The low levels of an electron and 13 charges in a centred icosahedron

Centre 1 (charge 4) is at the origin; centres 2–13 (charge −0.1) are 4 from the origin along the cyclic shifts of (0,±2,±(√5+1)). They are held fixed. An electron in ℝ³, at distances r₁, …, r₁₃ from them, has H = −½Δ − 4/r₁ + 0.1/r₂ + … + 0.1/r₁₃ in atomic units. Which levels lie below −0.405, and in what order?

Bounds are rounded outwards (lower ones down, upper ones up). Gaps come from the printed bounds.

The point group Ih makes the sites within {2–13} equivalent. Its 10 symmetry sectors are named here by a function that belongs to each, about the centroid, (s) being the invariant one; (x,y,z) and (P₃ about a fivefold axis) are 3-fold, and (xy) is 5-fold. The second level of (s) is called 2(s). One s orbital on each of the 13 sites spans 2×(s), (x,y,z), (xy) and (P₃ about a fivefold axis).

Charge 4 alone has shells at −8, −2 and −8/9, and the others add 0.300 at its site. First-order perturbation theory within each shell is uncertified, and its states, described in brackets, needn't resemble the true ones. Matched to each sector's levels by rank, it puts 1(s) (1s) near −7.700, 2(s) (2s) near −1.700, 1(x,y,z) (2p) near −1.700, 3(s) (3s) near −0.6015, 2(x,y,z) (3p) near −0.5979 and 1(xy) (3d) near −0.5925.

By Birman–Schwinger, the levels below −(0.9)²/2 are as many as the eigenvalues above 0.9 of Σ ZᵢPᵢₙ/n, where Zᵢ is site i's charge and Pᵢₙ projects on its shell n of Sturmians (hydrogen orbitals with exponent 0.9) in the inner product of −½Δ + 0.405. Past shell N, 0 ≤ 1/n ≤ 1/(N+1). The count is largest with 1/(N+1) for the charge 4 and 0 for the negative ones, and smallest the other way round. The larger count is finite once 4/(N+1) < 0.9, from N = 4 on. Interval arithmetic gives these numbers of levels in each sector, and of states in all:
N | (s) | (x,y,z) | (xy) | others | states | time
2 | ≥2 | ≥1 | ≥0 | ≥0 | ≥5 | 9 ms
3 | ≥3 | ≥2 | ≥1 | ≥0 | ≥14 | 10 ms
4 | 3 | 2 | 1 | 0 | 14 | 20 ms
So exactly 14 states, not counting spin, lie below −0.405.

Moving the exponent from 0.9 until a count changes encloses each level E.
level | N=4 (0.1 s) | N=8 (0.1 s) | N=14 (1.9 s) | functions | last gap/(−E)
1(s) | [−8.00, −7.06] | [−7.99, −7.47] | [−7.81, −7.62] | 188 | 2%
2(s) | [−1.89, −1.49] | [−1.75, −1.61] | [−1.737, −1.662] | 188 | 5%
3(s) | [−0.723, −0.505] | [−0.623, −0.556] | [−0.618, −0.580] | 188 | 7%
1(x,y,z) | [−1.97, −1.53] | [−1.80, −1.66] | [−1.722, −1.691] | 404 | 2%
2(x,y,z) | [−0.706, −0.504] | [−0.650, −0.566] | [−0.622, −0.589] | 404 | 6%
1(xy) | [−0.779, −0.530] | [−0.636, −0.583] | [−0.5992, −0.5918] | 614 | 1%
Of 11 pairs of levels in different sectors, these columns order 7, 7 and 7. N = 14 proves 1(s) < (2(s), 1(x,y,z), overlapping) < (2(x,y,z), 3(s), 1(xy), not fully ordered).

The counts are also what Lehmann's method needs. If (H−λ)(H+0.405) is negative on the span of m independent trial functions of a sector, the top m of its counted levels lie above λ. With Ritz's upper bounds, even-tempered s, p, d and f Gaussians of that symmetry give
1(s) in [−7.70036, −7.69999], 2(s) in [−1.70034, −1.70001] and 3(s) in [−0.60438, −0.60378] (96 functions, 65 s);
1(x,y,z) in [−1.70014, −1.69999] and 2(x,y,z) in [−0.60003, −0.59958] (105 functions, 476 s);
1(xy) in [−0.59403, −0.59326] (116 functions, 516 s).
Taking the better of each pair of bounds, 1(s) < (2(s), 1(x,y,z), overlapping) < 3(s) < 2(x,y,z) < 1(xy).

Among the pairs of levels in different sectors that the first-order estimate orders, these bounds confirm 10 and reverse none.

With all lengths times 1.5, N = 14 gives 1(s) in [−7.97, −7.67], 2(s) in [−1.832, −1.750], 1(x,y,z) in [−1.845, −1.781], 3(s) in [−0.70, −0.66], 2(x,y,z) in [−0.719, −0.671] and 1(xy) in [−0.704, −0.685]. These enclosures don't show that any pair changes order.